Ground state of 21 particles with the Coulomb repulsion 1/r in a 3D harmonic trap

21 identical classical particles move in 3 dimensions, each with the energy U = ρ²/2 at distance ρ from the centre. Each of the 210 pairs adds v = 1/r, with r the straight-line distance. Enclose the lowest energy E₀ over all configurations.

Bounds are rounded outwards (lower ones down, upper ones up). Gaps come from the printed bounds.

The tangent in r² at r = 2.76 gives v ≥ 0.54347 − 0.023782r² (rounded outwards). As Σ_pairs r² ≤ 21 Σρ², each particle is left with U − 0.499422ρ² ≥ 0, and E₀ ≥ 114.1.

The best of 600 numerical descents (point group D3h), with its particles grouped by ρ, and with distances and energies from the unrounded positions:
particles | ρ | nearest r | ΣU | Σv within
1 | 0 | 2.036 | 0 | 0
20 | 2.04 to 2.05 | 1.6 to 1.61 | 41.794 | 73.804
Pairs between rows add 9.783. The total, verified and rounded up, gives E₀ ≤ 125.381.

Let K(x, x′) = Σ_m K_m(ρ, ρ′) P_m(cos γ), with Legendre polynomials of the angle γ at the centre. If each K_m is a positive semidefinite form in a few functions of ρ, then Σ_ij K, with i = j included, is a sum of squares. Subtracting it and sharing the one-body terms among the pairs gives E₀ ≥ 210 min [v − 2K(x, x′) + W(x) + W(x′)] with W = [U − K(x, x)]/20. With functions adapted to the trial configuration above, a semidefinite program picks K at sampled positions, and the minimum is then bounded rigorously on small cells, and far out by the growth of U. Its dual, the relaxed optimum, is a pair distribution that no configuration need have. The table gives its (uncertified) particle count and mean ρ in zones cut midway between the rows above. Gaps are relative to 21a|v′(a)| = 13.0, with a = 1.61 the median nearest distance.
functions for m = 0, 1, … | relaxed optimum | lower bound | gap | seconds
3 1 1 1 | 1.21 at 0.92, 19.79 at 1.88 | 120.94 | 34% | 6.3
4 2 2 1 1 | 0.24 at 0.05, 20.76 at 1.97 | 124.405 | 7.5% | 6.5
5 3 2 2 2 1 1 | 1.56 at 0.55, 19.44 at 2.06 | 125.187 | 1.5% | 7.4
5 4 3 3 2 2 2 1 1 | 1.04 at 0.04, 19.96 at 2.05 | 125.291 | 0.69% | 9.1
6 5 4 3 3 3 2 2 2 1 1 0 1 | 1.02 at 0.04, 19.98 at 2.04 | 125.295 | 0.66% | 11

A harmonic costs nothing on a thin shell where its own sum vanishes. On the trial's largest row, the unrounded angles give Σ_ij P_m(cos γ) = 0, 0.0007, 0.04, 0.12, 0.0009, 3.72, 16.87, 98.93, 13.41, 2.26, 9.33, 12.19 for m = 1 to 12. Of the best kernel's gap of 0.086 (with shares from unrounded values), 25% is the trial's Σ_ij K, led by m = 6 (14%), m = 4 (5%) and m = 9 (3%). Passing from sampled positions to whole cells loses 9%, and the rest is pairs above the minimum.

The number n of particles with ρ < 1 is 1 in the trial and 1.02 in the best kernel's relaxed optimum. Once n is fixed, pairs with two, one or no particles there can have separate minima. For n = 1 a new kernel gives 20 × 0.595156 + 190 × 0.596792 ≥ 125.293. One more kernel is made for n = 0 and one for n = 2 to 21 together (27 s in all), and each n takes the best bound from any kernel, the earlier ones included:
n | E, at least
0 | 125.476
1 | 125.295
2 | 125.352
3 | 125.466
4 to 21 | 125.603
Bounds above 125.381 rule out all but n = 1 and 2 for a ground state. In all, 125.295 ≤ E₀ ≤ 125.381, a gap of 0.66% against the tangent's 87%.